A particle in a wavy disc with the harmonics 1, 2 and 4

A hard wall follows (1.5ρ cos t, ρ sin t), with ρ = 1 + 0.15 cos t + 0.2 cos 2t + 0.05 cos 4t. Bound the lowest eigenvalue λ of the continuum −∇² inside.

Bounds, including those on the sums u and v, are rounded outwards (lower ones down, upper ones up). Percentages come from the printed bounds.

The area is 1.54875π, so Faber–Krahn gives λ ≥ 3.734. In polar coordinates, these two sums solve −∇²ψ = k²ψ exactly, for k = 2.16 and 2.24:

u = J₀(2.16r) + 0.37 J₁(2.16r) cos θ + J₂(2.16r) cos 2θ + 0.17 J₃(2.16r) cos 3θ + 0.56 J₄(2.16r) cos 4θ
v = J₀(2.24r) + 0.42 J₁(2.24r) cos θ + 0.99 J₂(2.24r) cos 2θ + 0.23 J₃(2.24r) cos 3θ + 0.38 J₄(2.24r) cos 4θ

Along the part of the wall that symmetry doesn't repeat, with each term rounded to four decimals and left out if that gives zero:

t | r, θ | u on the wall | v on the wall
0° | 2.100, 0.0° | −0.3121 − 0.0890 + 0.2060 + 0.0718 + 0.1974 = 0.0741 | −0.2682 − 0.1176 + 0.1477 + 0.0936 + 0.1405 = −0.0040
15° | 1.977, 10.1° | −0.3660 − 0.0591 + 0.2722 + 0.0636 + 0.1361 = 0.0468 | −0.3365 − 0.0872 + 0.2240 + 0.0851 + 0.0982 = −0.0164
30° | 1.677, 21.1° | −0.3938 + 0.0297 + 0.3274 + 0.0308 + 0.0126 = 0.0067 | −0.4016 + 0.0119 + 0.3069 + 0.0430 + 0.0094 = −0.0304
45° | 1.346, 33.7° | −0.2272 + 0.1147 + 0.1860 − 0.0095 − 0.0473 = 0.0167 | −0.2653 + 0.1165 + 0.1852 − 0.0138 − 0.0359 = −0.0133
60° | 1.088, 49.1° | 0.0283 + 0.1284 − 0.0604 − 0.0271 − 0.0322 = 0.0370 | −0.0171 + 0.1407 − 0.0618 − 0.0397 − 0.0247 = −0.0026
75° | 0.927, 68.1° | 0.2224 + 0.0796 − 0.2551 − 0.0200 + 0.0008 = 0.0277 | 0.1798 + 0.0894 − 0.2642 − 0.0296 + 0.0006 = −0.0240
90° | 0.850, 90.0° | 0.3190 − 0.3148 + 0.0140 = 0.0182 | 0.2795 − 0.3276 + 0.0108 = −0.0373
105° | 0.846, 111.9° | 0.3237 − 0.0803 − 0.2259 + 0.0159 + 0.0006 = 0.0340 | 0.2843 − 0.0910 − 0.2351 + 0.0236 + 0.0004 = −0.0178
120° | 0.917, 130.9° | 0.2356 − 0.1400 − 0.0498 + 0.0180 − 0.0176 = 0.0462 | 0.1934 − 0.1575 − 0.0516 + 0.0266 − 0.0136 = −0.0027
135° | 1.076, 146.3° | 0.0428 − 0.1649 + 0.1608 + 0.0060 − 0.0227 = 0.0220 | −0.0026 − 0.1810 + 0.1647 + 0.0088 − 0.0174 = −0.0275
150° | 1.316, 158.9° | −0.2018 − 0.1367 + 0.3564 − 0.0215 + 0.0063 = 0.0027 | −0.2415 − 0.1406 + 0.3562 − 0.0311 + 0.0048 = −0.0522
165° | 1.550, 169.9° | −0.3545 − 0.0731 + 0.4450 − 0.0537 + 0.0773 = 0.0410 | −0.3762 − 0.0615 + 0.4290 − 0.0760 + 0.0578 = −0.0269
180° | 1.650, 180.0° | −0.3881 − 0.0409 + 0.4501 − 0.0671 + 0.1200 = 0.0740 | −0.3990 − 0.0233 + 0.4247 − 0.0940 + 0.0892 = −0.0024

A fine grid with a bound on the second derivative proves u ≥ 0.0020 and v ≤ −0.0016 on the whole wall. As v(0) = 1, a nodal domain of v lies inside, so λ ≤ 2.24² = 5.0176. If u were negative somewhere inside, that nodal domain would have the level 2.16², and so by Faber–Krahn an area of at least 1.239π. For r ≤ 0.6, |Jₘ(x)| ≤ (x/2)ᵐ/m! gives u ≥ J₀(1.296) − 0.462 > 0. The remaining area 1.18875π is too small. So u is positive, and by Barta λ ≥ 2.16² = 4.6656. Linear programs for the coefficients, which must leave a margin for the gaps in the grid, give:

highest order | lower | upper | gap/upper | time
0 | 1.31 | none found | – | 0.1 s
1 | 1.62 | none found | – | 0.2 s
2 | 4.10 | 5.26 | 22% | 0.3 s
4 | 4.74 | 5.01 | 5.4% | 0.5 s
7 | 4.835 | 4.897 | 1.3% | 0.7 s
11 | 4.856 | 4.876 | 0.41% | 0.9 s
17 | 4.856 | 4.876 | 0.41% | 1.8 s

The best lower bound, 4.856, beats Faber–Krahn by 30%.